Bosons with frustrated hopping on the stacked triangular lattice at filling 1

Each site of the infinite stacked triangular lattice (triangular layers directly above one another) holds any number of bosons, n = b†b. A site has 6 in-plane bonds and 2 interlayer bonds.
H = Σ_in-plane K_ij + ¼ Σ_interlayer K_ij + Σ u_i, with K_ij = b_i†b_j + h.c. and u = 5n(n − 1).
Bound e, the lowest energy per site at mean density ⟨n⟩ = 1.

Bounds and percentage ranges are rounded outwards (lower ends down, upper ends up). Gaps and other percentages come from the printed numbers.

Anderson's bound writes H as a sum of overlapping cluster Hamiltonians h, each at least its lowest level. Single bonds need no chemical potential here. Each h conserves N = Σ n, so small N can be diagonalized (levels at or near the minimum are rounded down, to certified floors). For the tail of large N, h is bounded by a sum of one-site floors, since ±K_ij ≤ n_i + n_j.
An in-plane bond has h = K₁₂ + (2/13)(u₁ + u₂). On |0, 2⟩, |1, 1⟩, |2, 0⟩ it is [20/13, √2, 0; √2, 0, √2; 0, √2, 20/13]. For N = 0…3 the lowest levels are 0, −1, −1.3736, −0.996. For whole n the floor is (10/13)n² − (23/13)n ≥ 0.6n − 108/65 on each end, so h ≥ 0.6N − 216/65, which is at least −0.9231 from N = 4 on.
An interlayer bond has 1/4 times the h of an in-plane bond.
So e ≥ 3 × (−1.3736) − 0.3434 ≥ −4.465.

Trial states bound e from above. The best Gutzwiller product of one-site states that was found has probabilities P(0), P(1), … ≈ 0.138, 0.728, 0.130, 0.004, <0.001, … with |⟨b⟩| = 0.79; its phases are optimized over a 3-site cell. From its unrounded amplitudes, on-site energy 1.418 and hopping −2.036 give e ≤ −0.618. Products of clusters of 2 and 1 sites, holding 1/9 of the in-plane bonds, give −0.638. Those of 3 sites, holding 1/3 of the in-plane bonds, give −0.675.

In the table, a cluster's bonds first have equal weights within a class, each with its share of its ends. Then each u, n and bond gets its own weight. The chemical potential is optimized for every entry. Sectors up to the listed N (lower for a row's smaller clusters) are certified one by one. Gaps from the reweighted bounds to −0.675 are relative to T = 1.99, the size of the hopping energy in the cluster product.
clusters | sites | N ≤ | states in the largest sector | e ≥ (equal) | e ≥ (reweighted) | gap | seconds
bonds | 2, 2 | 24 | 25 | −4.465 | −4.465 | 190% | 0.2
pairs of adjacent bonds of one class | 3, 3 | 7 | 36 | −3.999 | −3.970 | 166% | 0.2
triangles + interlayer bonds | 3, 2 | 7 | 36 | −2.012 | −1.968 | 65% | 0.1
two triangles on one bond + interlayer bonds | 4, 2 | 10 | 286 | −2.134 | −1.765 | 55% | 0.6

Once averaged over the lattice's symmetries, a state has the same ⟨n⟩, ⟨u⟩ and ⟨K⟩ throughout each class, and reweighting exploits that. The optimum of the equally weighted two triangles on one bond + interlayer bonds has these uncertified averages:
part | averages | its best share of the class's u or K
α: 2 sites of degree 2 | ⟨n⟩ = 1.05, ⟨u⟩ = 1.73 | 0.22
β: 2 sites of degree 3 | ⟨n⟩ = 0.95, ⟨u⟩ = 0.79 | 0.61
4 in-plane bonds α–β | ⟨K⟩ = −1.36 | 0.67
1 in-plane bond β–β | ⟨K⟩ = 0.61 | 0.33
γ: 2 sites of degree 1 | ⟨n⟩ = 1.11, ⟨u⟩ = 2.56 | 0.17
1 interlayer bond γ–γ | ⟨K⟩ = −2.08 | 1.00
After reweighting, ⟨u⟩ = 0.86 on sites, ⟨K⟩ = −0.75 on in-plane bonds and ⟨K⟩ = −1.51 on interlayer bonds. Leaving the weights of n, of u or of the bonds unoptimized gives −1.770, −1.815 or −2.005. With all weights free, also making equivalent sites agree on every P(n) up to n = 4 gives −1.750. Thus −1.750 ≤ e ≤ −0.675, and the Gutzwiller bound is too high by 2.8% to 57% of T.

With the hopping scaled by s, using reweighted two triangles on one bond + interlayer bonds:
s | e ≥ | Gutzwiller e ≤ | its largest |⟨b⟩|
1/4 | −0.173 | 0.000 | 0
1/2 | −0.588 | 0.000 | 0
3/4 | −1.137 | −0.179 | 0.65
5/4 | −2.444 | −1.172 | 0.85
3/2 | −3.159 | −1.790 | 0.89
2 | −4.665 | −3.134 | 0.93
As e is concave in s, the true hopping energy at s = 1 is at least (−4.665 + 0.675)/1 = −3.99 and at most (−0.675 + 0.173)/0.75 < −0.669.